Boundary terms in a cluster bound for the infinite-U Hubbard model on the martini lattice at n = 7/8

Spin-½ electrons move on an infinite two-dimensional lattice with sites A, B, C and D in each cell, and the operators c are projected so that no site is doubly occupied. Each cell's bonds, with the far end's cell offset in brackets, are of two types:
  α (spokes): A–B, C–A(1,0), D–A(0,1)
  β (triangles): B–C, B–D, C–D
Each site has three bonds.

  H = −Σ_bonds t T_ij,

with T_ij = Σ_σ (c†_iσ c_jσ + h.c.) and n_i = n_i↑ + n_i↓. Here t = −1. There are n = 7/8 electrons per site, or 7/2 per cell, and e is the ground-state energy per site.

Take the cluster A01 B01 C01 D01 A02 D10 A11 B11, with sites numbered 1 to 8 in that order. Sites are named by position, so B10 is site B of cell (1,0). Which equalities between the means of equivalent operators raise its lower bound on e most, starting from equal weights?

Bounds are rounded outwards (lower ones down, upper ones up), and a tiny safety margin can shift even round values. Gaps and percentages come from the printed numbers.

Averaging a ground state over the lattice's symmetries keeps its energy and gives equivalent terms equal means. The equivalent sites are B ~ C ~ D. So if a cluster operator h has the same total coefficient, for each type of term, as one cell of H − μ Σ n_i, then 4e − 3.5μ = ⟨h⟩, which is at least the lowest level λ of h over all sectors of particle number and Sᶻ. Each bound has its own best μ, and a cluster's means refer to a mixture of the lowest states of h with the right density. The cluster has the bonds α 12 37 45 67 78, β 23 24 34. Equal weights give
  h = 0.6(T_12 + T_37 + T_45 + T_67 + T_78) + (T_23 + T_24 + T_34) − μ[(1/3)(n_1 + n_5 + n_7) + 0.6(n_2 + n_3 + n_4 + n_6 + n_8)],
and e ≥ −0.4815 at μ ≈ 3.85. The largest sector has 560 states. Some of the means that should agree are (uncertified)
  T_12 −0.217, T_37 −0.305, T_67 −0.049;
  n_1 0.949, n_7 0.906;
  n_2 0.767, n_3 0.753, n_6 0.994.

Upper bounds come from trial states. Uncorrelated sites, filled at random, have energy 0. A Fermi sea with one fixed spin direction on each site (a net spin of 0.44 per site) gives e ≤ −0.3361. Separate strips holding 11/12 of the bonds, in matrix-product states of bond dimension 50, give e ≤ −0.3290. A gap is the distance from a lower bound to −0.3361, relative to the energy 0.3361 gained over the uncorrelated sites.

If operators F and G are equivalent in the lattice, a multiple of F − G may be added to h, and the best one forces ⟨F⟩ = ⟨G⟩. Below, operators are averaged over the permutations generated by (6 8) and (1 5)(2 4). We write S_i for the spin at i. For the five types of operator whose means disagree most, among simple ones on up to three orbitals, imposing just the most violated relation gives
  n_3 T_67 − n_6 T_37, with mean 0.256: e ≥ −0.4589;
  T_67 − T_37, with mean 0.256: e ≥ −0.4589;
  n_6 − n_3, with mean 0.241: e ≥ −0.4140;
  n_6 n_8 − n_3 n_6, with mean 0.240: e ≥ −0.4140;
  n_6 n_7 − n_3 n_7, with mean 0.241: e ≥ −0.4140.
Each step below makes such trials and keeps the best, reoptimizing all coefficients. An arrow is a translation, and ~ another symmetry.
step | F | G | their sites | ⟨F⟩, ⟨G⟩ before | both after | lower bound | its rise as a share of the starting gap
1 | n_6 | n_3 | D10 ~ C01 | 0.994, 0.753 | 0.915 | −0.4140 | 46%
2 | n_1 n_3 | n_2 n_7 | A01 C01 ~ B01 A11 | 0.858, 0.580 | 0.751 | −0.3845 | 20%
3 | n_1 T_37 | n_1 T_45 | A01 C01 A11 ~ A01 D01 A02 | −0.152, −0.344 | −0.250 | −0.3751 | 6.5%
4 | S_3·S_6 | S_6·S_8 | C01 D10 ~ D10 B11 | −0.035, −0.210 | −0.044 | −0.3751 | 0%
5 | n_1 S_2·S_4 | n_7 S_2·S_3 | A01 B01 D01 ~ A11 B01 C01 | 0.118, 0.041 | 0.122 | −0.3751 | 0%

At step 2 the largest mismatch, 0.290 between S_3·S_6 and S_6·S_8, would have gained almost nothing, against 0.0295 for the one kept. Steps 2, 3, 4 and 5 bring in operators that h did not contain. Rounded to three decimals, which removes steps 4 and 5, the final certificate, at μ = 3, adds to h
  2.4(n_6 − n_3) + 1.2(n_1 n_3 − n_2 n_7) + 0.4(n_1 T_37 − n_1 T_45).
With 0, 1, 2, … electrons the lowest levels are about 0.00, −4.81, −7.78, −9.84, −10.95, −11.55, −11.77, −12.000, −12.000. The proved minimum gives e ≥ [−12.0001 + 3 × 3.5]/4 ≥ −0.3751.

Optimizing the weights of H's terms imposes 6 relations and gives −0.3751. Whole families, with S_ij = ½ c†_i σ c_j + h.c. (σ being the Pauli matrices), add next to nothing to that. The trials were of T_ij, n_i n_j, S_i·S_j, n_k T_ij, S_k·S_ij, n_k n_i n_j and n_k S_i·S_j, alone and in combination.

The gap 0.0390 of the best bound splits among the terms of H by the difference of their uncertified means:
term | coefficient per site | mean in the bound | in the best trial state | part of the gap
T_ij on α bonds | 0.75 | −0.250 | −0.200 | 0.038
T_ij on β bonds | 0.75 | −0.250 | −0.249 | 0.001

Result: −0.3751 ≤ e ≤ −0.3361, a gap of 12%. The lower bound comes from step 5, as worked above.